The N–O midpoint density in the nitronium ion from energy bounds alone

The nitronium ion, NO₂⁺, is linear, in the order O–N–O along z. It has O–N = 1.12 Å. Ĥ is the Coulomb Hamiltonian of 16 electrons (6 more are frozen) in 11 orbitals: 3σg² 2σu² 4σg² 1πu⁴ 3σu² 1πg⁴ of Hartree–Fock (RHF) in cc-pVDZ, and the lowest 3 of the 4 virtual combinations closest to the STO-3G space. Its rounded integrals define a finite-basis problem, not the continuum one. Energies are in mEh, with totals counted from E(RHF) = −203.699 Eh. The Fock levels are 3σg −2119 (58% on O), 2σu −1980 (57% on O), 4σg −1273 (88% on O), 1πu −1198 (51% on N), 3σu −1180 (90% on O), 1πg −925 (100% on O), 2πu −211 (51% on O) and 5σg 78 (54% on O). Percentages are uncertified weights of orbitals on sets of like atoms and, below, of vectors in excitations i → a of the RHF determinant (only the largest are listed).

ψ is the lowest of 1231 ¹Ag states (in D₂h), and A is the N–O midpoint density, the density of all electrons halfway between those nuclei, averaged over the 2 such bonds (in a₀⁻³). Operators are projected on these states. Enclose ⟨A⟩ in ψ from the concavity of the lowest energy of Ĥ + λA, using a sharp floor under the second level and these trial states, found anew at each λ in fixed orbitals: configuration interaction truncated by excitation rank. Bounds are rounded outwards. Widths are taken from the printed bounds; other table entries, intermediate steps and diagnostics use unrounded values.

As exceptions, the worked example's bounds on ⟨A⟩, its δ, each λ* and ratios quoted in the text come from the printed numbers. The Ritz bound U is rounded up, and Temple's L down.

Shell by shell, RHF gives 0.0003 (frozen electrons) + 2×0.1077 (3σg) + 2×0.1275 (2σu) + 2×0.0186 (4σg) + 2×0.0617 (3σu) ≈ 0.631. A's spectrum lies between A₋ = 0 and A₊ = 0.673. With ψ as a trial state, the lowest ¹Ag level of Ĥ + λ(A − 0.631) obeys E₀(λ) ≤ E₀(0) + λ(⟨A⟩ − 0.631). So ⟨A⟩ is enclosed by a Ritz bound U ≥ E₀(0) and Temple's L = E − σ²/(β − E) ≤ E₀(±λ), where E and σ are a trial state's mean energy and spread. β is the second level (at λ = 0, 71% 1πu → 2πu) rounded down, and is proved by an untimed Cholesky factorization after lifting the lowest state. λ is in mEh per a₀⁻³.

CISDTQ (671 functions) has U = −195.8. At λ = 2000, L = −216.30 − 86.539²/(279 + 216.30) ≈ −231.5, so ⟨A⟩ ≥ 0.631 + (−231.5 + 195.8)/2000 ≈ 0.613. At λ = −2000, L = −204.88 − 77.093²/(284 + 204.88) ≈ −217.1, so ⟨A⟩ ≤ 0.631 + (−195.8 + 217.1)/2000 ≈ 0.642.
λ | E | σ | β | L | ⟨A⟩
−10000 | −383.5 | 82.5 | 95 | −397.7 | ≤ 0.652
−5000 | −252.8 | 76.9 | 231 | −265.1 | ≤ 0.645
−2000 | −204.9 | 77.1 | 284 | −217.1 | ≤ 0.642
−1000 | −197.4 | 78.2 | 293 | −209.9 | ≤ 0.646
−500 | −195.8 | 79.0 | 296 | −208.6 | ≤ 0.657
0 | −195.9 | 79.9 | 297 | −208.9 | –
500 | −197.7 | 81.2 | 296 | −211.1 | ≥ 0.600
1000 | −201.6 | 82.6 | 292 | −215.5 | ≥ 0.611
2000 | −216.3 | 86.5 | 279 | −231.5 | ≥ 0.613
5000 | −484.4 | 146 | −475 | −2739.8 | ≥ 0.122
10000 | −2769.5 | 200 | −2789 | none | –

Summed over excited states, the uncertified curvature −E₀″(0) is χ = 2×0.0207²/692 (39% 1πu → 2πu) + 2×0.0387²/1698 (27% 3σg → 5σg) + 2×0.0228²/1744 (21% 1πu 3σu 1πg → 2πu² 5σg) + 2×0.0248²/1751 (11% 4σg 1πg² → 2πu² 5σg) + … ≈ 7.28×10⁻⁶. If the uncertainty δ = U − L(0) = 13.1 and χ stayed constant, ±λ would give a width of 2δ/λ + χλ, which is least, 0.028, at λ* = √(26.2/(7.28×10⁻⁶)) ≈ 1900. Of the actual 0.029, rounding aside, about 52% comes from curvature, 42% from the errors of L and the rest from the error of U.

For each trial space, trying round λ in a range set by λ*, the excitation gap and A's spread, and with the width in units of 0.00222, the distance from RHF's 0.63127 to the uncertified true 0.62905:
trial | dimension | ms each | δ | λ* | best λ tried | lower | upper | width
RHF | 1 | <0.1 | 1300 | 19000 | 2000, −5000 | A₋ | A₊ | 300
CISD | 55 | 0.4 | 180 | 7000 | 2000, −10000 | 0.52 | A₊ | 69
CISDT | 231 | 2 | 56 | 3900 | 2000, −5000 | 0.589 | 0.654 | 29
CISDTQ | 671 | 25 | 13 | 1900 | ±2000 | 0.613 | 0.642 | 13
CISDTQ5 | 1055 | 100 | 0.71 | 440 | ±500 | 0.6257 | 0.6323 | 3.0

From CISDTQ to CISDTQ5, δ shrinks 18-fold and the width 4.4-fold. Of the uncertified shift, −0.00222, changes of occupation (chiefly 1πu −0.068, 3σu −0.013, 1πg −0.139, 2πu +0.210 and 5σg +0.034) supply −0.00173. The other −0.00049 is off-diagonal, A_pq times the density matrix, with its largest terms from 3σg–5σg (2×0.0474×0.0150 ≈ 0.0014), 2σu–3σu (2×0.0887×(−0.00687) ≈ −0.0012) and 3σg–4σg (2×0.0447×(−0.00684) ≈ −0.00061).

Varying O–N, with new orbitals but λ kept near its best value above, CISDTQ5 gives:
O–N | RHF value | β − U | δ | λ | lower | upper
1.00 Å | 0.853 | 685 | 0.18 | ±200 | 0.8481 | 0.8522
1.12 Å | 0.6313 | 494 | 0.71 | ±500 | 0.6257 | 0.6323
1.30 Å | 0.4014 | 308 | 4.1 | 1000, −2000 | 0.394 | 0.408
1.50 Å | 0.2372 | 195 | 10 | ±2000 | 0.231 | 0.247
1.80 Å | 0.1049 | 78 | 2.6 | ±2000 | 0.1002 | 0.1061

So ⟨A⟩ falls at each step from 1.00 Å to 1.80 Å.